Counting the levels of a three-quarter-power potential for charmonium

In the continuum in three dimensions, H = −0.625∇² + V(r), in GeV and GeV⁻¹, for two quarks of mass 1.6, with V(r) = −0.6/r^(3/4) + 0.3r^(3/4). For E = 1.8, 1.5 and 1.1, limit the number N(ℓ) of levels below E with angular momentum ℓ, and the total Σ(2ℓ + 1)N(ℓ).

Limits and their constants are rounded outwards to the digits shown (lower ones down, upper ones up), before being turned into whole counts. The tables' limits and the percentages come from the printed numbers.

In t = ln r, N(ℓ) counts the levels of −d²/dt² − q below −λ², where λ = ℓ + ½ and q = r²(E − V)/0.625. At E = 1.8, q = 0.48(2r^(5/4) + 6r² − r^(11/4)), which peaks at r ≈ 7.6 and vanishes at 11.7. As q ≤ 51.57 ≤ 7.5², only ℓ ≤ 6 can count (Hardy). Each nodal interval needs its own share of ∫q₊^p dt, where q₊ = max(q, 0) (Bargmann for p = 1, otherwise Glaser–Martin–Grosse–Thirring):
∫q₊ dt ≈ 62.587, times 1/2, gives N ≤ 31.30/λ
∫q₊² dt ≈ 2166.66, times 3/16, gives N ≤ 406.249/λ³
∫q₊⁴ dt ≈ 3970000, times 945/8192, gives N ≤ 458000/λ⁷
∫√q₊ dt ≈ 13.691, times 2/π, gives N ≤ 8.72, as V is monotonic (Calogero–Cohn)
Solvable wells in t, with y ∝ r^b, give both limits. Morse's c + A(2y − y²) has ⌈(√A − √(λ² − c))/|b| − ½⌉ levels. Pöschl and Teller's c + Ay/(1 + y)² has ⌈(√(A + b²/4) − 2√(λ² − c))/b − ½⌉ levels. A negative count means none. Interval arithmetic proves:
(a) Aimed at ℓ = 4, y = (r/7.6)^(3/2) allows q ≥ −12.5 + 64(2y − y²), so N ≥ ⌈29/6 − 2√(λ² + 12.5)/3⌉.
(b) Aimed at ℓ = 0, y = (r/6.8)^(3/2) allows q ≥ −2.06 + 43(2y − y²), so N ≥ ⌈3.871 − 2√(λ² + 2.06)/3⌉.
(c) Aimed at ℓ = 4, y = (r/6.7)⁴ allows q ≤ 13.2 + 184y/(1 + y)², so N ≤ ⌈2.928 − √(λ² − 13.2)/2⌉ for λ² > 13.2.
(d) Aimed at ℓ = 0, y = (r/7.1)^(5/4) allows q ≤ 53(2y − y²), so N ≤ ⌈5.325 − 4λ/5⌉.
The table has the three integral limits that depend on λ, which are to be rounded down, and the lettered ones, which are to be rounded up. Then come the range that all the limits prove, Calogero and Cohn's included, and the true N from a validated node count.
ℓ | p=1 | p=2 | p=4 | (a) | (b) | (c) | (d) | proved | N
0 | 62.6 | 3250 | 58700000 | 2.45 | 2.85 | none | 4.93 | 3–5 | 4
1 | 20.9 | 121 | 26900 | 2.27 | 2.48 | none | 4.13 | 3–5 | 3
2 | 12.6 | 25.99994 | 751 | 1.94 | 1.94 | none | 3.33 | 2–4 | 3
3 | 8.95 | 9.48 | 71.2 | 1.51 | 1.34 | none | 2.53 | 2–3 | 2
4 | 6.96 | 4.46 | 12.3 | 1.01 | 0.72 | 1.61 | 1.73 | 2 | 2
5 | 5.70 | 2.45 | 3.01 | 0.47 | 0.08 | 0.87 | 0.93 | 1 | 1
6 | 4.82 | 1.48 | 0.94 | −0.10 | −0.57 | 0.24 | 0.13 | 0 | 0
The total, 71, is bracketed by 3 + 9 + 10 + 14 + 18 + 11 = 65 and 5 + 15 + 20 + 21 + 18 + 11 = 90. For ℓ ≤ 6, Bargmann alone allows 399, and all the integrals 186. Numerically, as λ rises from ½, N drops at λ ≈ 1.3860, 3.0712, 4.7324 and 6.3701. These have Σλ ≈ 15.5597 and Σλ³ ≈ 396.103, which are 50% and 98% of their Lieb–Thirring limits, 31.30 and 406.249.

At E = 1.5, q = 0.48(2r^(5/4) + 5r² − r^(11/4)), which peaks at r ≈ 6.1 and vanishes at 9.41. As q ≤ 29.19 ≤ 5.5², only ℓ ≤ 4 can count. The integrals are about 35.877, 701.33, 411240 and 10.481, so N ≤ 17.94/λ, 131.5/λ³, 47440/λ⁷ and 6.68.
(a) Aimed at ℓ = 3, y = (r/6.1)^(3/2) allows q ≥ −5.85 + 35(2y − y²), so N ≥ ⌈3.444 − 2√(λ² + 5.85)/3⌉.
(b) Aimed at ℓ = 0, y = (r/5.8)^(3/2) allows q ≥ −2.05 + 29(2y − y²), so N ≥ ⌈3.090 − 2√(λ² + 2.05)/3⌉.
(c) Aimed at ℓ = 3, y = (r/6.1)^(5/4) allows q ≤ 0.19 + 29(2y − y²), so N ≤ ⌈3.809 − 4√(λ² − 0.19)/5⌉.
(d) Aimed at ℓ = 0, y = (r/5.7)^(5/4) allows q ≤ 30(2y − y²), so N ≤ ⌈3.882 − 4λ/5⌉.
ℓ | p=1 | p=2 | p=4 | (a) | (b) | (c) | (d) | proved | N
0 | 35.9 | 1060 | 6080000 | 1.79 | 2.07 | 3.62 | 3.49 | 3–4 | 3
1 | 11.96 | 38.97 | 2780 | 1.54 | 1.70 | 2.67 | 2.69 | 2–3 | 2
2 | 7.18 | 8.42 | 77.8 | 1.12 | 1.16 | 1.84 | 1.89 | 2 | 2
3 | 5.13 | 3.07 | 7.38 | 0.60 | 0.56 | 1.04 | 1.09 | 1–2 | 1
4 | 3.99 | 1.45 | 1.27 | 0.03 | −0.06 | 0.23 | 0.29 | 1 | 1
The total, 35, is bracketed by 3 + 6 + 10 + 7 + 9 = 35 and 4 + 9 + 10 + 14 + 9 = 46.

At E = 1.1, q = 0.16(6r^(5/4) + 11r² − 3r^(11/4)), which peaks at r ≈ 4.3 and vanishes at 6.67. As q ≤ 11.99 ≤ 3.5², only ℓ ≤ 2 can count. The integrals are about 15.153, 121.14, 11959 and 6.9576, so N ≤ 7.577/λ, 22.72/λ³, 1380/λ⁷ and 4.43.
(a) Aimed at ℓ = 2, y = (r/4.3)^(3/2) allows q ≥ −2.05 + 14(2y − y²), so N ≥ ⌈1.994 − 2√(λ² + 2.05)/3⌉.
(b) Aimed at ℓ = 0, y = (r/4.1)^(3/2) allows q ≥ −0.69 + 12(2y − y²), so N ≥ ⌈1.809 − 2√(λ² + 0.69)/3⌉.
(c) Aimed at ℓ = 0, y = (r/4.3)^(5/4) allows q ≤ 12(2y − y²), so N ≤ ⌈2.272 − 4λ/5⌉.
ℓ | p=1 | p=2 | p=4 | (a) | (b) | (c) | proved | N
0 | 15.2 | 182 | 177000 | 0.98 | 1.16 | 1.88 | 2 | 2
1 | 5.06 | 6.74 | 80.8 | 0.61 | 0.66 | 1.08 | 1–2 | 1
2 | 3.04 | 1.46 | 2.27 | 0.07 | 0.05 | 0.28 | 1 | 1
The total, 10, is bracketed by 2 + 3 + 5 = 10 and 2 + 6 + 5 = 13.